The saturation field of a Heisenberg magnet on the infinite kagome lattice

Site i has spin sᵢ and spin vector Sᵢ (ħ = 1), for which its name also stands. Letters name the sites of a cell, subscripts give the cell's coordinates, and H is the sum of h over all translations. When −BΣᵢ Sᵢᶻ is added, the fully polarized state is a ground state exactly when B ≥ B*. Enclose B* for
  (a) h = 4a₀₀·b₀₀ + 4a₀₀·c₀₀ + 4b₀₀·c₀₀ + a₁₀·b₀₀ + a₀₁·c₀₀ + b₀₁·c₁₀, with all spins 1/2
  (b) h = 2a₀₀·b₀₀ + 2a₀₀·c₀₀ + 2b₀₀·c₀₀ + a₁₀·b₀₀ + a₀₁·c₀₀ + b₀₁·c₁₀, with all spins 1/2
  (c) h = a₀₀·b₀₀ + a₀₀·c₀₀ + b₀₀·c₀₀ + a₁₀·b₀₀ + a₀₁·c₀₀ + b₀₁·c₁₀, with all spins 3/2
  (d) h = a₀₀·b₀₀ + a₀₀·c₀₀ + b₀₀·c₀₀ + 3a₁₀·b₀₀ + 3a₀₁·c₀₀ + 3b₀₁·c₁₀, with all spins 3/2

(a) Put nᵢ = sᵢ − Sᵢᶻ ≥ 0 and let J be the couplings. Counted from the polarized state, the energy is Σ Jnᵢnⱼ + Σ (B − Σⱼ Jsⱼ)nᵢ plus the transverse exchange. With |A|² = A†A, that exchange is the cross part of W/2, where
  W = 4|a₀₀⁺ + b₀₀⁺ + c₀₀⁺|² + |c₁₀⁺ + b₀₁⁺ + a₁₁⁺|² + translates.
The rest of W is Σ κᵢSᵢ⁻Sᵢ⁺, and Sᵢ⁻Sᵢ⁺ = nᵢ(2sᵢ + 1 − nᵢ) ≤ 2sᵢnᵢ. Both W and Σ Jnᵢnⱼ are nonnegative and can be dropped. So no number of flips lowers the energy once B ≥ Σⱼ Jsⱼ + κᵢsᵢ at every site:
site | Σⱼ Jsⱼ | κᵢ | field
a | 5 | 4 + 1 = 5 | 15/2
b | 5 | 4 + 1 = 5 | 15/2
c | 5 | 4 + 1 = 5 | 15/2
So B* ≤ 15/2.

One magnon, made by Σ uᵢSᵢ⁻, lowers the energy if B < Σ Jsᵢsⱼ(uᵢ − uⱼ)²/Σ sᵢuᵢ². With u = (−1, 1, 0) in every cell,
  B* ≥ [(5/4)·2² + (5/2)·1²]/[1²] = 15/2 = 7.5. The bounds meet, so B* = 15/2 = 7.5.

(b) Now
  W = 2|a₀₀⁺ + b₀₀⁺ + c₀₀⁺|² + |c₁₀⁺ + b₀₁⁺ + a₁₁⁺|² + translates.
It is enough that B reach these fields:
site | Σⱼ Jsⱼ | κᵢ | field
a | 3 | 2 + 1 = 3 | 9/2
b | 3 | 2 + 1 = 3 | 9/2
c | 3 | 2 + 1 = 3 | 9/2
So B* ≤ 9/2.

With u = (−1, 0, 1) in every cell,
  B* ≥ [(3/2)·1² + (3/4)·2²]/[1²] = 9/2 = 4.5. The bounds meet, so B* = 9/2 = 4.5.

(c) Now
  W = |a₀₀⁺ + b₀₀⁺ + c₀₀⁺|² + |c₁₀⁺ + b₀₁⁺ + a₁₁⁺|² + translates.
It is enough that B reach these fields:
site | Σⱼ Jsⱼ | κᵢ | field
a | 6 | 1 + 1 = 2 | 9
b | 6 | 1 + 1 = 2 | 9
c | 6 | 1 + 1 = 2 | 9
So B* ≤ 9.

With u = (−1, 0, 1) in every cell,
  B* ≥ [9·1² + (9/2)·2²]/[3·1²] = 9. The bounds meet, so B* = 9.

(d) Now
  W = |a₀₀⁺ + b₀₀⁺ + c₀₀⁺|² + 3|c₁₀⁺ + b₀₁⁺ + a₁₁⁺|² + translates.
It is enough that B reach these fields:
site | Σⱼ Jsⱼ | κᵢ | field
a | 12 | 1 + 3 = 4 | 18
b | 12 | 1 + 3 = 4 | 18
c | 12 | 1 + 3 = 4 | 18
So B* ≤ 18.

With u = (−1, 0, 1) in every cell,
  B* ≥ [18·1² + 9·2²]/[3·1²] = 18. The bounds meet, so B* = 18.